First hole band in a continuum model of alternately twisted trilayer MoS₂ at 4.5°

Take a moiré period of 4.0 nm and a mass of 0.55 mₑ, rounded so that a wave p = (h, j), in reciprocal vectors 60° apart, costs 228|p|² = 228(h² + hj + j²) meV. Summing over g = (1, 0), (−1, 1), (0, −1), and with illustrative couplings, one valley's holes see −16 Σ cos(g·r + 90°) in layer 1, −32 Σ cos(g·r − 90°) in layer 2 and −16 Σ cos(g·r + 90°) in layer 3. Tunnelling out of layer 2 multiplies by −13 Σ exp(iq·r), over q = (−1/3, −1/3), (2/3, −1/3), (−1/3, 2/3). Bloch vector k has p = k + G + K in layers 1 and 3 and k + G − K in layer 2, with K = (1/3, 1/3). G is any reciprocal vector. With bands E₁(k) ≤ E₂(k) ≤ …, bound the first one's width W and the gap Δ = min E₂ − max E₁, and test whether the band is topological.

Bounds not marked as approximate are rounded outwards (lower ones down, upper ones up), scaled squared distances up and margins down. Percentages and bounds on W and Δ come from the printed numbers.

The potential is at least −83.2 and the tunnelling at most 55.2 in norm, so H ≥ 228|p|² − 138.4. Using that on the waves beyond a cutoff, in the Schur complement, gives a lower matrix to set against Ritz's. At Γ and ±K, combine each wave with its turns by 120°, which takes (1, 0) to (−1, 1), and by 240°, weighted by 1, ωᵐ and ω²ᵐ, with ω = exp(2πi/3). H conserves this rotation index m, and the waves with |p|² ≤ 1/3 give these small matrices:

k | m | layer: diagonal entry | size of coupling | lowest level ≤ | with more waves
Γ | 0 | 1: 76 − 16 cos 90° = 76; 2: 76 − 32 cos 90° = 76; 3: 76 − 16 cos 90° = 76 | 26, 26 | 39.3 | [37.4, 37.5]
Γ | 1 | 1: 76 − 16 cos 210° ≈ 89.86; 2: 76 − 32 cos 210° ≈ 103.71; 3: 76 − 16 cos 210° ≈ 89.86 | 13, 13 | 77.2 | [70.3, 70.4]
Γ | 2 | 1: 76 − 16 cos 330° ≈ 62.14; 2: 76 − 32 cos 330° ≈ 48.29; 3: 76 − 16 cos 330° ≈ 62.14 | 13, 13 | 35.6 | [33.8, 33.9]
K | 0 | 1: 76 − 16 cos 90° = 76; 2: 0; 3: 76 − 16 cos 90° = 76 | 13√3, 13√3 | −11.5 | [−17.3, −17.2]
K | 1 | 1: 76 − 16 cos 330° ≈ 62.14; 3: 76 − 16 cos 330° ≈ 62.14 | 0 | 62.2 | [57.5, 57.6]
K | 2 | 1: 76 − 16 cos 210° ≈ 89.86; 3: 76 − 16 cos 210° ≈ 89.86 | 0 | 89.9 | [83.1, 83.2]
−K | 0 | 1: 0; 2: 76 − 32 cos 90° = 76; 3: 0 | 13√3, 13√3 | −11.5 | [−13.4, −13.3]
−K | 1 | 2: 76 − 32 cos 330° ≈ 48.29 | – | 48.3 | [41.0, 41.1]
−K | 2 | 2: 76 − 32 cos 210° ≈ 103.71 | – | 103.8 | [93.0, 93.1]

In the whole zone |k| ≤ 1/√3, and one lower matrix serves for all levels below 59 if the omitted waves lie higher:

waves | omitted waves at least | upper − lower for E₁ and E₂ at the corners
36 | 228(√(13/3) − 1/√3)² − 138.4 ≈ 378 | up to about 0.16
63 | 228(√(19/3) − 1/√3)² − 138.4 ≈ 719 | up to about 0.0029

The rotations and a mirror with complex conjugation leave 1/6 of the zone, a triangle with corners Γ = (0, 0), K′ = (2/3, −1/3) and K = (1/3, 1/3) (K′ is equivalent to −K). Cut it into cells, and let μ ≤ E₁ be the lower matrix's least eigenvalue. For any point c, μ − 228|k − c|² is concave in k, so its least value at the corners bounds the whole cell. With rounded entries, four triangles give E₁ ≥ −24.3:

corners | μ there | c | 228 × squared distance to c | least difference
Γ, (1/3, −1/6), (1/6, 1/6) | 33.8, 1.0, −2.3 | (0.24, 0.03) | 15.0, 6.7, 3.2 | −5.7
(1/6, 1/6), (1/3, −1/6), K | −2.3, 1.0, −17.3 | (0.33, 0.16) | 5.9, 24.1, 7.0 | −24.3
(1/3, −1/6), (1/2, 0), K | 1.0, −8.1, −17.3 | (0.33, 0.16) | 24.1, 6.3, 7.0 | −24.3
(1/3, −1/6), K′, (1/2, 0) | 1.0, −13.4, −8.1 | (0.61, −0.21) | 15.2, 2.7, 7.6 | −16.1

From above, freeze each cell's lowest state at its centre. Its energy is convex in k, so the corners prove E₁ ≤ 39.0:

corners | frozen state's energy there
Γ, (1/6, −1/12), (1/6, 1/6) | 39.0, 24.4, 3.9
(1/6, −1/12), (1/3, −1/6), (1/6, 1/6) | 20.4, 8.3, 11.2
(1/6, 1/6), (1/3, −1/6), K | −1.1, 25.9, −11.8
(1/3, −1/6), K′, K | 6.8, 3.2, 21.7

E₂ is bounded from below like E₁, after adding to the lower matrix a large multiple of the projector on the centre's lowest state, which has rank one. Conversely, E₁ ≤ −17.244 at K, E₁ ≥ 33.832 at Γ and E₂ ≤ −1.683 at K′, so Δ ≤ −35.515 and W ≥ 51.076. The slack is the distance to that, as a share of it. Now bisect the worst cell repeatedly, each half keeping its parent's bound if that is better. Here the corner values and distances aren't rounded.

triangles, at most | min E₁ ≥ | max E₁ ≤ | min E₂ ≥ | W ≤ | slack | time
4 | −23.9 | 39.0 | −1.7 | 62.9 | 23% | 0.1 s
16 | −17.258 | 33.852 | −1.686 | 51.110 | 0.067% | 0.4 s

So 51.076 ≤ W ≤ 51.110 and −35.538 ≤ Δ ≤ −35.515 meV. The bands overlap in energy, so these bounds don't show that band 1 is separate, or decide its Chern number.

As the bias (half of which is added to layer 1, and half taken from the last layer) varies from its 0 meV, these are the lowest state's m and the least margin by which it lies below the next:

bias | Γ | K | −K
0 | 2, by 3.5 | 0, by 74 | 0, by 11
5 | 2, by 3.5 | 0, by 73 | 0, by 12
15 | 2, by 3.4 | 0, by 69 | 0, by 18
40 | 2, by 3.0 | 0, by 57 | 0, by 38
80 | 2, by 4.6 | 0, by 38 | 0, by 74